Weighted cluster bounds for the Hubbard model on the square lattice at n = 1/5

Spin-½ electrons move on an infinite two-dimensional lattice. The bond vectors, in the lattice basis, are (1,0), (0,1). Each site has four bonds.

  H = −Σ_bonds t T_ij + Σ_sites U d_i,

with T_ij = Σ_σ (c†_iσ c_jσ + h.c.), n_i = n_i↑ + n_i↓ and d_i = n_i↑ n_i↓. Here t = 1 and U = 4. There are n = 1/5 electrons per site, and e is the ground-state energy per site. How well do clusters of 2 to 8 sites, and stars, bound e from below?

Bounds are rounded outwards (lower ones down, upper ones up), and levels are rounded down unless marked “about”; a tiny safety margin can shift even round values. Unless stated otherwise, gaps and percentages come from the printed numbers.

Single bonds. Sharing each site's terms equally among its bonds writes H as a sum of two-site operators h.
  2 per cell: h = −T_12 + (d_1 + d_2). Its covalent and even ionic singlets form [[0, −2], [−2, 1]]. With N = 0 to 4 electrons the lowest levels are 0, −1, 0.5 − 0.5√17 ≥ −1.5616, 0 and 2.
A bond holds N = 2/5 on average, and the cheapest mixture has N = 0 and 1, with weights 3/5 and 2/5, so e ≥ 2 × [3/5 × (0) + 2/5 × (−1)] = −0.8000.

Stars. Give each site its own terms, with μ = −2.5, and half of each of its bonds. Its neighbours then enter through a single orbital 2, with hopping ½√(Σt²).
  Σt² = 4 × 1², so h = −T_12 + 4 d_1 + 2.5 n_1, with lowest levels 0, 1.25 − 0.25√41 ≥ −0.3508, −0.6741, 5.75 − 0.25√185 ≥ 2.3496 and 9 for N = 0 to 4.
So e ≥ −0.6741 − 2.5 × 0.2 = −1.1741.

Upper bounds come from trial states. Uncorrelated sites, filled at random so as to minimize just the on-site terms, have energy 0. A Hartree–Fock state with no appreciable local spins and about equal densities on all sites gives e ≤ −0.6407. Separate strips holding 7/8 of the bonds, in matrix-product states of bond dimension 50, give e ≤ −0.6017. A gap is the distance from a lower bound to −0.6407, relative to the energy 0.6407 gained over the uncorrelated sites.

Anderson's clusters. Averaging a ground state over the lattice's symmetries keeps its energy and gives equivalent terms equal means. So if a cluster operator h has the same total coefficient, for each type of term, as one cell of H − μ Σ n_i, then e − 0.2μ = ⟨h⟩, which is at least the lowest level λ of h over all sectors of particle number and Sᶻ. Each bound has its own best μ, and a cluster's means refer to a mixture of the lowest states of h with the right density. The table gives the lower bound on e when each total is shared equally, and when the shares are optimized. Sites are named by position, so 10 is the site at (1,0).
row | sites | shape | bonds | largest sector | equal weights | optimized | gap | seconds
(a) | 00 01 10 | path | 2 | 9 | −0.8486 | −0.8001 | 25% | <0.1
(b) | 00 01 10 11 | 4-ring | 4 | 36 | −0.8001 | −0.8001 | 25% | <0.1
(c) | 00 01 02 11 | star | 3 | 36 | −0.9238 | −0.8001 | 25% | <0.1
(d) | 00 01 02 10 11 | 4-ring, one dangling site | 5 | 100 | −0.8544 | −0.8001 | 25% | <0.1
(e) | 01 10 11 12 21 | star | 4 | 100 | −1.0001 | −0.8001 | 25% | <0.1
(f) | 00 01 02 10 11 12 | two 4-rings | 7 | 400 | −0.8100 | −0.7848 | 22% | 0.2
(g) | 01 02 10 11 12 21 | 4-ring, two dangling sites | 6 | 400 | −0.8930 | −0.7849 | 23% | 0.2
(h) | 00 01 02 10 11 12 21 | two 4-rings, one dangling site | 8 | 1225 | −0.8530 | −0.7779 | 21% | 0.7
(i) | 00 01 02 10 11 12 20 21 | three 4-rings | 10 | 4900 | −0.8228 | −0.7749 | 21% | 7
(j) | 01 02 10 11 12 13 21 22 | two 4-rings, two dangling sites | 9 | 4900 | −0.8916 | −0.7747 | 21% | 3
With equal weights (c), (d), (e), (f), (g), (h), (i) and (j) each lose to some smaller cluster. Optimized, (f) with 6 sites beats every equal-weight row.

Number the sites as listed, from 1. Row (f) has bonds 12 14 23 25 36 45 56. Its optimized weights, at μ = −3.54, round to
  h = −1.25(T_12 + T_23 + T_45 + T_56)/4 − 0.37(T_14 + T_36)/2 − 0.38 T_25 + 2.03(d_1 + d_3 + d_4 + d_6)/4 + 1.97(d_2 + d_5)/2 + 1.71(n_1 + n_3 + n_4 + n_6)/4 + 1.83(n_2 + n_5)/2.
With 0, 1, 2, … electrons the lowest levels are about 0.00, −0.077, −0.077, 0.23, 0.62, 1.24, 1.90, 2.86, 3.92, 5.13, 6.50, 8.65, 11.08. The proved minimum gives e ≥ −0.0768 − 3.54 × 0.2 = −0.7848.

Row (j) has bonds 12 14 25 34 45 47 56 58 78. In its certificate, at μ = −3.65, h is the sum over rows of the coefficient times the average of the operators.
operators | equal share | mean at equal shares (uncertified) | optimized coefficient, rounded
T_ij, total −2:
  T_12, T_78 | 2/9 | 0.34 | −0.18
  T_14, T_25, T_47, T_58 | 4/9 | 0.51 | −0.92
  T_34, T_56 | 2/9 | 0.32 | −0.44
  T_45 | 1/9 | 0.77 | −0.46
d_i, total 4:
  d_1, d_2, d_7, d_8 | 1/2 | 0.003 | 1.26
  d_3, d_6 | 1/4 | 0.0004 | 0.41
  d_4, d_5 | 1/4 | 0.02 | 2.33
n_i, total 3.65:
  n_1, n_2, n_7, n_8 | 1/2 | 0.17 | 1.15
  n_3, n_6 | 1/4 | 0.07 | 0.39
  n_4, n_5 | 1/4 | 0.39 | 2.11
The levels are about 0.000, −0.044, −0.045, 0.12, 0.33, 0.56, 0.85, 1.19, 1.55, 2.05, 2.57, 3.20, 3.88, 4.91, 6.18, 8.55, 11.30. The proved minimum gives e ≥ −0.0448 − 3.65 × 0.2 = −0.7748. A separate certificate, not shown, has less rounded coefficients, and its own minimum over all particle numbers gives −0.7747. Equal weights let ⟨T_45⟩ exceed ⟨T_34⟩ by 0.45, and the optimum brings both to about 0.40.

Reweighting (j) gains 0.1169, or 47% of its gap at equal weights. By the unrounded bounds of separate runs, reweighting only n_i gives 98% of that gain, only T_ij gives 88% and only d_i gives 22%. Reweighting all but n_i gives 88%, all but T_ij gives over 99% and all but d_i gives 98%.

The gap 0.1340 of (j) splits among the terms of H by the difference of their uncertified means:
term | coefficient per site | mean in the bound | in the best trial state | part of the gap
T_ij | −2 | 0.3958 | 0.3404 | 0.111
d_i | 4 | 0.0042 | 0.0100 | 0.023

Result: −0.7747 ≤ e ≤ −0.6407, a gap of 21%. The lower bound comes from the separate certificate for row (j).